The third gap of the optical superlattice −4 cos 4x − 2.5 cos 6x

An atom on the infinite line has H = −d²/dx² + V with V = −4 cos 4x − 2.5 cos 6x, of period π, in recoil units. Bound the gap between bands 3 and 4.

Bounds are rounded outwards (lower ones down, upper ones up). Percentages, and bounds on the gap for this V, come from the printed numbers.

V is even, so by Floquet theory gap n lies between the levels aₙ and bₙ that grow out of cos nx and sin nx. Here they are a₃ and b₃, of antiperiod π. Adding the amplitudes gives V ≥ v = −6.5.

a₃ is the second level among cos x, cos 3x, cos 5x, …, where
V cos x = −2 cos 3x − 3.25 cos 5x − 1.25 cos 7x
V cos 3x = −2 cos x − 1.25 cos 3x − 2 cos 7x − 1.25 cos 9x
V cos 5x = −3.25 cos x − 2 cos 9x − 1.25 cos 11x
Twice the mean of f(H − E)g, for f and g up to cos 5x, is the matrix

  [1 − E, −2, −3.25]
  [−2, 7.75 − E, 0]
  [−3.25, 0, 25 − E]

At E = 8.26 its pivots in Gaussian elimination (exact in sign) are −7.26, 0.0410 and −1.37. As two are negative, min–max gives a₃ < 8.26. On the omitted waves H − E ≥ q² + v − E, where q ≥ 7 is the wave number. So the Schur complement is at least the matrix minus Σ uuᵀ/(q² + v − E), with u each wave's column of couplings. For the lower bound take E = 8.16:

omitted | u | denominator
cos 7x | (−1.25, −2, 0) | 49 − 6.5 − 8.16 = 34.34
cos 9x | (0, −1.25, −2) | 81 − 6.5 − 8.16 = 66.34
cos 11x | (0, 0, −1.25) | 121 − 6.5 − 8.16 = 106.34

The entries that change are
(1, 1): −7.16 − 1.5625/34.34 ≈ −7.205501
(1, 2): −2 − 2.5/34.34 ≈ −2.072801
(2, 2): −0.41 − 4/34.34 − 1.5625/66.34 ≈ −0.550035
(2, 3): 0 − 2.5/66.34 ≈ −0.037685
(3, 3): 16.84 − 4/66.34 − 1.5625/106.34 ≈ 16.765011

The pivots become −7.21, 0.0462 and 0.823. As only one is negative, a₃ ≥ 8.16.

b₃ is the second level among sin x, sin 3x, sin 5x, …, where
V sin x = 2 sin 3x − 0.75 sin 5x − 1.25 sin 7x
V sin 3x = 2 sin x + 1.25 sin 3x − 2 sin 7x − 1.25 sin 9x
V sin 5x = −0.75 sin x − 2 sin 9x − 1.25 sin 11x
Up to sin 5x the matrix is

  [1 − E, 2, −0.75]
  [2, 10.25 − E, 0]
  [−0.75, 0, 25 − E]

At E = 10.67 its pivots are −9.67, −0.00635 and 18.2. As two are negative, b₃ < 10.67. For the lower bound take E = 10.48:

omitted | u | denominator
sin 7x | (−1.25, −2, 0) | 49 − 6.5 − 10.48 = 32.02
sin 9x | (0, −1.25, −2) | 81 − 6.5 − 10.48 = 64.02
sin 11x | (0, 0, −1.25) | 121 − 6.5 − 10.48 = 104.02

The entries that change are
(1, 1): −9.48 − 1.5625/32.02 ≈ −9.528798
(1, 2): 2 − 2.5/32.02 ≈ 1.921924
(2, 2): −0.23 − 4/32.02 − 1.5625/64.02 ≈ −0.379328
(2, 3): 0 − 2.5/64.02 ≈ −0.039050
(3, 3): 14.52 − 4/64.02 − 1.5625/104.02 ≈ 14.442498

The pivots become −9.53, 0.00832 and 10.1. As only one is negative, b₃ ≥ 10.48.

So 2.22 ≤ b₃ − a₃ ≤ 2.51. With other numbers of waves in each sector:

waves | a₃ | b₃ | uncertainty/gap | time
2 | [8.13, 8.30] | [10.48, 10.67] | 15% | 3 ms
3 | [8.161, 8.258] | [10.48, 10.67] | 12% | 3 ms
4 | [8.173, 8.193] | [10.510, 10.536] | 2.0% | 2 ms
5 | [8.175612, 8.175660] | [10.51315, 10.51340] | 0.013% | 3 ms
6 | [8.175612, 8.175656] | [10.513163, 10.513242] | 0.0053% | 2 ms
7 | [8.1756143, 8.1756162] | [10.5131666, 10.5131696] | 0.00021% | 2 ms

The gap therefore lies in [2.3375504, 2.3375553].

Perturbatively, a₃ − b₃ is about twice the amplitude for scattering from wave number −3 to 3. Keeping only forward steps:
−3 → 3: −1.25
Twice that is about −2.50, which is 1.07 times the true value.

Changing one amplitude:

amplitude of cos 6x | a₃ − b₃
2.5 | [2.33, 2.34]
0 | 0, as the period shortens
−1.25 | [−1.17, −1.16]
−2.5 | [−2.34, −2.33]
−5 | [−4.68, −4.67]
−7.5 | [−7.01, −7.00]